The order of the levels of a Woods–Saxon model of the neutrons in ⁷⁴Ge

In the continuum in three dimensions, H = −21∇² + V(r), in MeV and fm, with V(r) = −47/(1 + e^(1.5(r − 5.3))). The spin–orbit term −0.7(ℓ·s)V′/r is added. The parameters are round model values. A level's label starts with its number of radial nodes plus one. In what order do the bound levels come, as 42 spin-½ particles fill them, and how short a proof does each step have?

Bounds are rounded outwards (lower ones down, upper ones up), and each staircase's heights away from the curve that it bounds, sometimes with an extra margin. Gaps between levels come from the printed numbers.

At a fixed energy ε, the reduced radial function obeys w″ = Qw, with Q = ℓ(ℓ + 1)/r² + (U − ε)/21 and U the whole potential. By Sturm's theorem its zeros count the sector's levels below ε, and raising Q can only remove zeros. So a staircase above Q can prove that one level is below ε, and a staircase below Q that the next is above. The table lists consecutive levels from a validated integration, leaving out the deepest, with the running number of states. It then gives the gap to the next level, between the middles of their intervals and relative to the lower one's binding energy, a separating ε, and the fewest steps found for the two staircases, with at most 60 each and round radii.

level | E between | states | gap | ε | steps
1d3/2 | −20.965 and −20.964 | 18 | 1.9% | – | none found
2s1/2 | −20.573 and −20.572 | 20 | 24% | −18 | 7 + 9
1f7/2 | −15.56 and −15.55 | 28 | 26% | −14 | 20 + 17
2p3/2 | −11.464 and −11.463 | 32 | 8.1% | – | none found
1f5/2 | −10.531 and −10.530 | 38 | 8.1% | – | none found
2p1/2 | −9.674 and −9.673 | 40 | 30% | −8 | 31 + 21
1g9/2 | −6.776 and −6.775 | 50 | 55% | −5 | 17 + 23
2d5/2 | −3.044 and −3.043 | 56 | 35% | – | none found
3s1/2 | −1.973 and −1.972 | 58 | 73% | – | none found
2d3/2 | −0.5249 and −0.5248 | 62 | – | – | –
In this model the 42 particles leave eight places free in 1g9/2.

Two of these pairs of staircases are written out below. On a step of height ±k², let a be k times its length. Then y = w′/w becomes k(y + k tanh a)/(k + y tanh a) for +k², and k(y − k tan a)/(k + y tan a) for −k². w starts at zero, and the last step adds a zero if it's entered with y < −k. A wall is an infinitely high step, which starts w at zero or ends the count. Each row gives the radius where a step ends, its height (proved in interval arithmetic), a, the new y and the zeros so far. The proof itself uses unrounded a and y.

For 2s1/2 < −18, ℓ = 0 and ℓ·s = 0, and a staircase above Q must give at least two zeros:
r | height | a | y | zeros
2.45 | −1.35 | 2.847 | −3.824 | 0
4 | −1.1 | 1.626 | 0.2266 | 1
4.5 | −0.86 | 0.4637 | −0.2113 | 1
4.9 | −0.58 | 0.3046 | −0.4938 | 1
5.3 | −0.26 | 0.2040 | −0.7494 | 1
6 | 0.28 | 0.3704 | −1.128 | 1
∞ | 0.86 | – | k ≈ 0.9274 | 2

For 1f7/2 > −18, ℓ = 3 and ℓ·s = 3/2, and a staircase below Q must give no zeros:
r | height | a | y | zeros
2 | 1.622 | 2.547 | 1.289 | 0
2.55 | 0.478 | 0.3803 | 0.9185 | 0
3 | −0.014 | 0.05324 | 0.6453 | 0
3.4 | −0.275 | 0.2098 | 0.4229 | 0
4.9 | −0.455 | 1.012 | −0.3274 | 0
5.3 | −0.253 | 0.2012 | −0.4958 | 0
5.8 | −0.002 | 0.02236 | −0.6606 | 0
6.5 | 0.363 | 0.4217 | −0.7467 | 0
∞ | 0.757 | – | k ≈ 0.8701 | 0

For 1f7/2 < −14, ℓ = 3 and ℓ·s = 3/2, and a staircase above Q must give at least one zero:
r | height | a | y | zeros
1.25 | wall | – | ∞ | 0
1.8 | 6.108 | 1.359 | 2.821 | 0
2.15 | 2.134 | 0.5113 | 1.838 | 0
2.45 | 1.03 | 0.3045 | 1.393 | 0
2.7 | 0.439 | 0.1656 | 1.116 | 0
2.95 | 0.094 | 0.07665 | 0.8914 | 0
3.2 | −0.161 | 0.1003 | 0.6955 | 0
3.4 | −0.35 | 0.1183 | 0.5485 | 0
3.6 | −0.464 | 0.1362 | 0.4099 | 0
3.8 | −0.549 | 0.1482 | 0.2765 | 0
4.5 | −0.6 | 0.5422 | −0.1565 | 0
4.7 | −0.535 | 0.1463 | −0.2729 | 0
4.9 | −0.443 | 0.1331 | −0.3831 | 0
5.1 | −0.326 | 0.1142 | −0.4860 | 0
5.3 | −0.191 | 0.08741 | −0.5809 | 0
5.5 | −0.045 | 0.04243 | −0.6674 | 0
5.7 | 0.102 | 0.06387 | −0.7466 | 0
6 | 0.308 | 0.1665 | −0.8419 | 0
6.5 | 0.568 | 0.3768 | −0.9543 | 0
∞ | 0.812 | – | k ≈ 0.9011 | 1

For 2p3/2 > −14, ℓ = 1 and ℓ·s = 1/2, and a staircase below Q must give at most one zero:
r | height | a | y | zeros
0.58 | 4.37 | 1.212 | 2.496 | 0
0.88 | 1.01 | 0.3015 | 1.616 | 0
1.15 | −0.06 | 0.06614 | 1.113 | 0
1.4 | −0.55 | 0.1854 | 0.7601 | 0
1.7 | −0.88 | 0.2814 | 0.3961 | 0
2 | −1.06 | 0.3089 | 0.06021 | 0
2.35 | −1.19 | 0.3818 | −0.3696 | 0
4.2 | −1.3 | 2.109 | 0.9976 | 1
4.6 | −1.14 | 0.4271 | 0.3590 | 1
4.9 | −0.95 | 0.2924 | 0.05907 | 1
5.1 | −0.76 | 0.1744 | −0.09337 | 1
5.3 | −0.6 | 0.1549 | −0.2185 | 1
5.6 | −0.44 | 0.1990 | −0.3773 | 1
5.9 | −0.2 | 0.1342 | −0.4939 | 1
6.3 | 0.03 | 0.06928 | −0.6003 | 1
6.8 | 0.28 | 0.2646 | −0.6559 | 1
∞ | 0.48 | – | k ≈ 0.6928 | 1